The critical coupling of a confined well in two dimensions

(a) A particle in two dimensions is kept in r < 1, with ψ = 0 at r = 1. It has H = p² − λv, with ħ = 1 and v = 2 − r. Enclose the coupling λ₁ above which it has a negative level.
(b) As in (a), with v = 3 − r.
(c) As in (a), with v = 4 − r.

Bounds are rounded outwards (lower ones down, upper ones up), and β is rounded up. Gaps and percentages come from the rounded numbers as printed.

(a) The lowest state f is radial. Here ∇²f = f″ + f′/r, with weight r. The wall sets f(1) = 0. Let G invert f ↦ −∇²f; here Grⁿ = (1 − rⁿ⁺²)/((n + 2)²). Then 1/λ₁ is the top eigenvalue of the positive Birman–Schwinger operator K = Gv. The trace of K is (Gv)(0) = 1/2 − 1/9 = 7/18, so λ₁ ≥ 18/7 > 2.57.

For f > 0 and g = Kf, −∇²g = vf, so Barta's inequality and the Rayleigh quotient of g give inf f/g ≤ λ₁ ≤ ∫vfg/∫vg². Integrals use ∫rⁿ = 1/(n + 2) with the weight.

With f = 1, vf = 2 − r and g = (1/18)h, where h = 7 − 9r² + 2r³.
  (1 − r)(7 + 7r − 2r²)(f/g − 18/7) = 162r²/7 − 36r³/7 = r²(162/7 − 36r/7) ≥ 0
  ∫vfh = 7 − 7/3 − 9/2 + 13/5 − 1/3 = 73/30
  ∫vh² = 49 − 49/3 − 63 + 182/5 + 67/3 − 153/7 + 11/2 − 4/9 = 7307/630
So λ₁ ≥ 18/7 > 2.57 and λ₁ ≤ 18·(73/30)/(7307/630) = 27594/7307 < 3.78.

By the trace, K's other eigenvalues are at most 7/18 − 7307/27594 ≤ 0.13 = β. This f has ∫vf² = 1 − 1/3 = 2/3, and Temple's inequality for K gives λ₁ ≥ (∫vfg − β∫vf²)/(∫vg² − β∫vfg) = (73/540 − 0.13·(2/3))/(7307/204120 − 0.13·(73/540)) > 2.66.

So 2.66 ≤ λ₁ ≤ 3.78, a gap of 31% of λ₁ itself. Numerically (uncertified) λ₁ ≈ 3.657. On the same scale the lower bounds 2.57, 2.57 and 2.66 miss it by 30%, 30% and 27%, and the upper by 3.4%.

(b) The trace of K is (Gv)(0) = 3/4 − 1/9 = 23/36, so λ₁ ≥ 36/23 > 1.565.

With f = 1, vf = 3 − r and g = (1/36)h, where h = 23 − 27r² + 4r³.
  (1 − r)(23 + 23r − 4r²)(f/g − 36/23) = 972r²/23 − 144r³/23 = r²(972/23 − 144r/23) ≥ 0
  ∫vfh = 69/2 − 23/3 − 81/4 + 39/5 − 2/3 = 823/60
  ∫vh² = 1587/2 − 529/3 − 1863/2 + 1794/5 + 2003/6 − 1377/7 + 33 − 16/9 = 134069/630
So λ₁ ≥ 36/23 > 1.565 and λ₁ ≤ 36·(823/60)/(134069/630) < 2.321.

By the trace, K's other eigenvalues are at most 23/36 − 134069/311094 ≤ 0.21 = β. This f has ∫vf² = 3/2 − 1/3 = 7/6, and Temple's inequality for K gives λ₁ ≥ (∫vfg − β∫vf²)/(∫vg² − β∫vfg) = (823/2160 − 0.21·(7/6))/(134069/816480 − 0.21·(823/2160)) > 1.615.

So 1.615 ≤ λ₁ ≤ 2.321, a gap of 31% of λ₁ itself. Numerically (uncertified) λ₁ ≈ 2.2421. On the same scale the lower bounds 1.565, 1.565 and 1.615 miss it by 30%, 30% and 28%, and the upper by 3.5%.

(c) The trace of K is (Gv)(0) = 1 − 1/9 = 8/9, so λ₁ ≥ 9/8 = 1.125.

With f = 1, vf = 4 − r and g = (1/9)h, where h = 8 − 9r² + r³.
  (1 − r)(8 + 8r − r²)(f/g − 9/8) = 81r²/8 − 9r³/8 = r²(81/8 − 9r/8) ≥ 0
  ∫vfh = 16 − 8/3 − 9 + 13/5 − 1/6 = 203/30
  ∫vh² = 128 − 64/3 − 144 + 208/5 + 154/3 − 153/7 + 11/4 − 1/9 = 45841/1260
So λ₁ ≥ 9/8 = 1.125 and λ₁ ≤ 9·(203/30)/(45841/1260) = 76734/45841 < 1.674.

By the trace, K's other eigenvalues are at most 8/9 − 45841/76734 ≤ 0.3 = β. This f has ∫vf² = 2 − 1/3 = 5/3, and Temple's inequality for K gives λ₁ ≥ (∫vfg − β∫vf²)/(∫vg² − β∫vfg) = (203/270 − 0.3·(5/3))/(45841/102060 − 0.3·(203/270)) = 945/839 > 1.126.

So 1.126 ≤ λ₁ ≤ 1.674, a gap of 34% of λ₁ itself. Numerically (uncertified) λ₁ ≈ 1.6161. On the same scale the lower bounds 1.125, 1.125 and 1.126 miss it by 30%, 30% and 30%, and the upper by 3.6%.